Charge transfer with three strictly correlated electrons on 7 sites of a simple cubic lattice

A finite lattice model has three electrons, at most one per site. The sites are A (0,0,0), B (0,0,1), C (1,0,1), D (5,0,0), E (4,0,1), F (5,0,1), G (5,0,2). The softened Coulomb pair energy 120/√(r² + 2) is rounded to w = 69, 60, 49, 36, 28, 28, 23, 23, 22 at squared distances r² = 1, 2, 4, 9, 16, 17, 25, 26, 29. For 0 ≤ x ≤ 0.9 the mean occupations are ρ = A 1 − x, B x, C 0.3, D 0.4, E 0.9 − x, F 0.1 + x, G 0.3. A plan is a mixture of configurations (lists of occupied sites) with these means, and V(x) is the least mean repulsion of any plan.

The pair energies are
   B  C  D  E  F  G
A 69 60 23 28 23 22
B    69 23 28 23 23
C       28 36 28 28
D          60 69 49
E             69 60
F                69

Lower bounds. For a potential u on the sites, let c be the least of repulsion minus summed u over the 35 configurations. Averaging over a plan gives V(x) ≥ c + Σ u_i ρ_i(x), a line of slope u_B + u_F − u_A − u_E. Each u below is optimal at the stated x, and a configuration that attains c is in brackets.
1. At x = 0, u = (1, 1, 14, 1, 19, 6, 0) has c = 124 − 34 = 90 (ACE) and Σuρ = 23.3 − 13x, so V ≥ 113.3 − 13x.
2. At x = 0.9, u = (0, 9, 5, 0, 5, 20, 0) has c = 115 − 29 = 86 (ABF) and Σuρ = 8 + 24x, so V ≥ 94 + 24x.
3. Lines 1 and 2 cross at x ≈ 0.52, where u = (8, 9, 8, 11, 16, 20, 0) has c = 111 − 36 = 75 (ACF) and Σuρ = 31.2 + 5x, so V ≥ 106.2 + 5x.
4. Lines 1 and 3 cross at x ≈ 0.39, where u = (1, 1, 8, 1, 17, 10, 0) has c = 111 − 19 = 92 (ACF) and Σuρ = 20.1 − 7x, so V ≥ 112.1 − 7x.
5. Lines 2 and 3 cross at x ≈ 0.64, where u = (3, 4, 0, 3, 8, 23, 3) has c = 115 − 30 = 85 (ABF) and Σuρ = 14.6 + 16x, so V ≥ 99.6 + 16x.
6. Lines 3 and 4 cross at x ≈ 0.49, where u = (0, 1, 8, 0, 16, 9, 0) has c = 111 − 17 = 94 (ACF) and Σuρ = 17.7 − 6x, so V ≥ 111.7 − 6x.

Upper bounds. At both ends, and wherever the highest line changes, a plan attains it:
x = 0: 0.4 ADE + 0.3 AEG + 0.2 ACE + 0.1 ACF costs 0.4·111 + 0.3·110 + 0.2·124 + 0.1·111 = 113.3.
Lines 1 and 4, x = 1.2/6 = 0.2: 0.3 ACF + 0.3 AEG + 0.2 ADE + 0.2 BDE costs 0.3·111 + 0.3·110 + 0.2·111 + 0.2·111 = 110.7.
Lines 4 and 6, x = 0.4: 0.3 ACF + 0.2 ADG + 0.2 BDE + 0.2 BEF + 0.1 AEG costs 0.3·111 + 0.2·94 + 0.2·111 + 0.2·120 + 0.1·110 = 109.3.
Lines 6 and 3, x = 5.5/11 = 0.5: 0.3 ACF + 0.3 BEF + 0.2 ADG + 0.1 BDE + 0.1 BDG costs 0.3·111 + 0.3·120 + 0.2·94 + 0.1·111 + 0.1·95 = 108.7.
Lines 3 and 5, x = 6.6/11 = 0.6: 0.3 ACF + 0.3 BEF + 0.2 BDG + 0.1 ADG + 0.1 BDF costs 0.3·111 + 0.3·120 + 0.2·95 + 0.1·94 + 0.1·115 = 109.2.
Lines 5 and 2, x = 5.6/8 = 0.7: 0.3 ACF + 0.2 BDF + 0.2 BDG + 0.2 BEF + 0.1 BFG costs 0.3·111 + 0.2·115 + 0.2·95 + 0.2·120 + 0.1·115 = 110.8.
x = 0.9: 0.4 BDF + 0.3 BFG + 0.2 BCF + 0.1 ACF costs 0.4·115 + 0.3·115 + 0.2·120 + 0.1·111 = 115.6.
Mixing neighbouring plans attains it in between, so V is exact throughout. Its greatest sag below its end-to-end chord is 5.88, and relative to that the largest gap was 39% with 2 lines, 20% with 3, 7.9% with 4 and 1.6% with 5.

At a kink two potentials are optimal, so their difference stops a combination of counts n from fluctuating:
x | slope | in every optimal plan
0.2 | −13 → −7 | 2n(F) − n(E) − 3n(C) = −1, and also n(CE) = 1
0.4 | −7 → −6 | n(BCG) = 1
0.5 | −6 → 5 | 11n(DF) + 8n(AB) = 19
0.6 | 5 → 16 | 11n(FG) + 3n(AB) = 14
0.7 | 16 → 24 | n(BC) = 1
For any bias b between −6 and 5, V(x) − bx is least at x = 0.5.